Delsarte–Yudin and Cohn–Woo three-point bounds for 42 axes on ℝP⁴ with the inverse-cube repulsion 1/r³

N = 42 undirected axes in ℝ⁵ act as classical particles. Two at an angle θ have the distance r = sin θ. The energy E sums 1/r³ over all 861 pairs, and E₀ is its minimum.

Bounds are rounded outwards (lower ones down, upper ones up). The percentages that pairs and triples leave or close come from the printed bounds, and shares of the slack are rounded so that they add up.

With t = cos²θ, a pair has f(t) = 1/(1 − t)^(3/2). The zonal polynomials of ℝP⁴ are P₁ = (5t − 1)/4, P₂ = (21t² − 14t + 1)/8, P₃ = (429t³ − 495t² + 135t − 5)/64, P₄ = (2431t⁴ − 4004t³ + 2002t² − 308t + 7)/128, … By the addition theorem, each structure factor S_k = 1 + (1/21) Σ_pairs P_k(t) is a sum of squares. For h = Σ c_k P_k,
E = 882 c₀ − 21 h(1) + Σ_pairs (f − h) + 21 Σ_(k≥1) c_k S_k,
so E₀ ≥ 882 c₀ − 21 h(1) if h ≤ f and c₁, c₂, … ≥ 0.

Where should h touch f? The uniform moments are ⟨t^j⟩ = 1/5, 3/35, 1/21, 1/33, … If S₁ to S_m vanished, a particle's 41 partners would have Σ t^j = 42⟨t^j⟩ − 1 = 37/5, 13/5, 1, 3/11, … up to j = m. Rule m, the Gauss or Radau quadrature for these sums, puts w partners at each root t of a polynomial. As f's derivatives are nonnegative, its Hermite interpolant there is an h ≤ f. Each has c_k ≥ 0, and proves E₀ ≥ 21 Σ w f. The last column is the rule's own 1 + Σ w P_(m+1)(t), which no real configuration can make negative. All entries are calculated from the unrounded t and w.
m | polynomial | t (w) | f(t) | lower bound | S_(m+1)
1 | 205t − 37 | 0.180 (41) | 1.348 | 1160 | −3.3
2 | t(37t − 13) | 0 (19.94), 13/37 (21.06) | 1.000, 1.914 | 1265.3 | −0.58
3 | 81t² − 34t + 1 | 0.032 (23.88), 0.388 (17.12) | 1.050, 2.088 | 1277.12 | 2.2
At m = 4, the rule has a root outside (0, 1). Rule 3 has S₅ = 1.3, S₆ = −0.33, S₇ = 2.0, S₈ = 0.84, S₉ = 1.0. Imposing S_k ≥ 0 up to k = 16 gives 1277.50.

For an explicit h of degree 3, round the nodes to 0.05, 0.05, 0.4, 0.4 (doubled where h is tangent). Calculated unrounded and shown to 5 decimals, f's divided differences are
order 0: 1.07998, 1.07998, 2.15166, 2.15166
order 1: 1.70523, 3.06194, 5.37914
order 2: 3.87633, 6.62057
order 3: 7.84068
h = 1.07998 + 1.70523(t − 0.05) + 3.87633(t − 0.05)² + 7.84068(t − 0.05)²(t − 0.4)
= 0.99657 + 1.65082t − 0.04401t² + 7.84068t³
= 1.69632 + 4.14834 P₁ + 3.42969 P₂ + 1.16971 P₃.
Here f − h = (t − 0.05)²(t − 0.4)² f⁽⁴⁾(ξ)/24 ≥ 0, h(1) = 10.44406 and E₀ ≥ 1276.8.

Could real particles follow rule 3? Call its shells A, B. The polynomials ℓ_a = Σ ℓ_ak P_k that are 1 on shell a and 0 on the others are 0.5277 − 2.2465 P₁, 0.4723 + 2.2465 P₁. Sums of their products would be uniform averages, so a pair in shell c, at t, would carry 42 Σ ℓ_ak ℓ_bk P_k(t)/n_k − ℓ_a(1)δ_bc − ℓ_b(1)δ_ac triangles with the other sides a and b, where n_k = 1, 14 counts harmonics. The table uses the unrounded t and ℓ.
ab on c | Gram determinant (best signs) | count
AA on A | 0.916 | 11.952
AB on A | 0.588 | 10.932
BB on A | 0.331 | 6.185
AA on B | 0.588 | 15.254
AB on B | 0.331 | 8.63
BB on B | 0.319 | 7.487
The counts aren't all integers.

For three distinct particles x, y, z let u = x·y, v = x·z, p = y·z − uv and q = (1 − u²)(1 − v²). The zonal polynomials of the azimuths about x become Q₀ = 1, Q₁ = p, Q₂ = (4p² − q)/3, Q₃ = 2p³ − pq, Q₄ = (16p⁴ − 12p²q + q²)/5, Q₅ = (16p⁵ − 16p³q + 3pq²)/3, … Averaged over triples, for i, j of the parity of k, M_k[i, j] = 40⟨u^i v^j Q_k⟩ + ⟨u^(i+j) (1 − u²)^k⟩ is positive semidefinite, by the same addition theorem, and the Gram determinant requires q ≥ p². A semidefinite program adds this up to total degree D, and interval arithmetic verifies its bound.
D | moments | nearest shells t (w) with w > 0.06, uncertified | lower bound | seconds
12 | 33 | 0 (8.4), 0.05 (15.9), 0.39 (16.7) | no gain | 0.5
16 | 63 | 0 (7.3), 0.04 (14.3), 0.12 (3), 0.39 (16.4) | 1277.79 | 1.6
20 | 107 | 8×10⁻⁵ (10), 0.04 (7.7), 0.1 (6.9), 0.35 (3.6), 0.4 (12.7) | 1278.17 | 3.7
24 | 168 | …, 0.02 (12.5), 0.12 (6.6), 0.26 (0.6), 0.4 (15.1), 0.47 (0.5) | 1278.37 | 64

The best of 1000 numerical descents has, numerically, 21 kinds of site, with t from 0 to 0.512. Its verified energy gives 1278.37 ≤ E₀ ≤ 1280.42. Random positions average 2028.7, so the correlation energy (the amount that the upper bound saves) is 748.3. Pairs alone leave 0.39% of the correlation energy. Triples close 0% of that at D = 12, 9.9% at D = 16, 22.9% at D = 20 and 29.8% at D = 24, leaving 0.27%.

At D = 20 the gain over pairs (uncertified) falls to 63% without M₁, 58% without M₂ and 58% without M₃. It stays above 95% without any one of q ≥ p², M₀, M₄ and M₅. These tests don't cover the other constraints. At D = 24, S₁ to S₇ are 0, 0, 0.00047, 2.3, 0.92, 0.37, 1.2 in the relaxed optimum (where 0 means under 10⁻⁴) and 0.00016, 0.0011, 0.019, 2.3, 0.74, 0.55, 1.2 in the trial. On the trial, the certificate's slack comes from penalized triangles (50%), M₃ (21%), M₄ (8%), M₂ (8%) and smaller terms (13%). No pair's slack can exceed the gap, so interval bounds on it show that a ground state has every r ≥ 0.3.